Closed-form bounds for a C₂₃H₁₇ radical with four hexagons in the Hubbard model

The molecule is C₂₃H₁₇, with the SMILES [CH2]c1ccc2ccc3c(C=Cc4ccccc4)cccc3c2c1. Its 23 carbons, numbered in that order, have one π orbital each, and the 26 bonds are 1–2–…–17, 18–19–20–21–22–23, 2–23, 5–22, 8–21, 9–18 and 12–17. The Hamiltonian is H = −t Σ hᵢⱼ + U Σ nᵢ↑nᵢ↓, where hᵢⱼ = Σσ (c†ᵢσ cⱼσ + h.c.) hops along a bond. Here t = 1 and U = 1, so energies are in units of t.

We bracket E₀, the lowest energy of this finite lattice model with 23 π electrons, from the bond graph and its spectrum. Working figures are rounded, while bounds come from interval arithmetic.

Bounds are rounded outwards (lower ones down, upper ones up), and working figures to the nearest. Gaps and percentages come from the printed bounds, and a percentage after “at least” is rounded down.

The graph is bipartite, with the 12 atoms 1, 3, 5, 7, 9, 11, 13, 15, 17, 19, 21 and 23 on one sublattice and 11 on the other, so by Lieb's theorem the ground state has spin 1/2. Its adjacency matrix A has one zero eigenvalue, and the others are ±x, where y = x² solves y¹¹ − 26y¹⁰ + 289y⁹ − … − 203 = 0. So x = 2.4774, 2.1748, 2.0517, 1.6441, 1.5444, 1.3017, 1.2241, 1, 0.9433, 0.7361 and 0.4588. Dropping the repulsion gives E₀ ≥ −2Σx ≥ −31.113.

Langer and Mattis's bound splits H − 5.75 by spin, into two copies of Tσ + 0.25Σsᵢ(nᵢσ − ½), where Tσ is one spin's hopping and sᵢ = 2nᵢ,−σ − 1 = ±1 is conserved. With s the diagonal matrix of those signs, each is at least −½tr√(A² + 0.0625 − 0.25(As + sA)). Changing sign on one sublattice reverses only the last term, so by concavity it can be dropped:
E₀ ≥ 5.75 − tr√(A² + 0.0625) ≈ 5.75 − 2(2.4900 + 2.1891 + 2.0669 + 1.6630 + 1.5645 + 1.3255 + 1.2494 + 1.0308 + 0.9759 + 0.7774 + 0.5225) − 0.25 = −26.2100, and the certified bound is E₀ ≥ −26.210.

Counting closed walks avoids the eigenvalues. From tr A² = 52, Jensen's inequality gives E₀ ≥ 5.75 − 23√(52/23 + 0.0625) ≥ −29.308. The graph has 26 bonds, 36 two-bond paths, 49 three-bond paths, seven three-armed stars and four 6-cycles, so tr A⁴ = 2×26 + 4×36 = 196 and tr A⁶ = 2×26 + 12×36 + 6×49 + 12×7 + 12×4 = 910. The Gauss rule with these moments of y = x² has nodes at the roots of 902y² − 5369y + 4452, 0.9958 and 4.9565, with weights 15.6537 and 7.3463. It can only overestimate √(y + 0.0625), whose fourth derivative is negative, so E₀ ≥ −26.812, which recovers 81% of the 3.098 that Jensen lost.

For upper bounds, let the two spins fill the negative levels of −A with opposite staggered potentials ±Δ. At Δ = 0.05, with ω = √(x² + Δ²), each eigenvalue ±x contributes −x²/ω to the hopping energy and Δ/ω to the total staggered moment.

x | eigenvalues | ω | x²/ω | Δ/ω
2.4774 | 2 | 2.478 | 2.477 | 0.020
2.1748 | 2 | 2.175 | 2.175 | 0.023
2.0517 | 2 | 2.052 | 2.051 | 0.024
1.6441 | 2 | 1.645 | 1.643 | 0.030
1.5444 | 2 | 1.545 | 1.544 | 0.032
1.3017 | 2 | 1.303 | 1.300 | 0.038
1.2241 | 2 | 1.225 | 1.223 | 0.041
1.0000 | 2 | 1.001 | 0.999 | 0.050
0.9433 | 2 | 0.945 | 0.942 | 0.053
0.7361 | 2 | 0.738 | 0.734 | 0.068
0.4588 | 2 | 0.462 | 0.456 | 0.108
0.0000 | 1 | 0.050 | 0.000 | 1.000

The hopping energy is −31.088, and the moment per atom is m = 0.0858. Each atom's double occupancy is (1 − mᵢ²)/4, and uneven moments only lower the total, so this spin-density wave's repulsion is at most 5.75(1 − m²) ≈ 5.708, and E₀ ≤ −25.380. A self-consistent unrestricted determinant reaches −25.457, with |n↑ − n↓| = 0.63 (1), 0.21 (23), 0.11 (3), 0.08 (5, 7), 0.06 (2), 0.04 (4), 0.03 (6, 21, 22), 0.02 (9, 11, 19), 0.01 (8, 10, 13, 17, 18, 20), 0.005 (15), 0.002 (12) and 0.001 (14, 16) on the atoms in brackets.

A product of singlets puts the six-electron ground state on the hexagons {2, 3, 4, 5, 22, 23}, {8, 9, 18, 19, 20, 21} and {12, 13, 14, 15, 16, 17} (at most −6.6011 each) and the two-electron one on 6–7 and 10–11 (0.5 − √4.25 = −1.5616 each), and leaves one electron on atom 1. The other six bonds average to zero, so E₀ ≤ −22.926.

With the unrestricted determinant, −26.210 ≤ E₀ ≤ −25.457, a gap of 3.0% of that state's binding energy from separate atoms. A matrix-product state of bond dimension 200 reaches −25.819, so at least 48% of that gap is on the upper side. The ground state is also a trial state at any other U′, with energy E₀ + (U′ − 1)D, where D = Σ⟨nᵢ↑nᵢ↓⟩. Langer and Mattis's bound is −31.113 at U′ = 0 and −22.367 at U′ = 2, so (−22.367 + 25.819)/1 ≤ D ≤ (−25.819 + 31.113)/1. The mean double occupancy D/23 therefore lies between 0.150 and 0.231.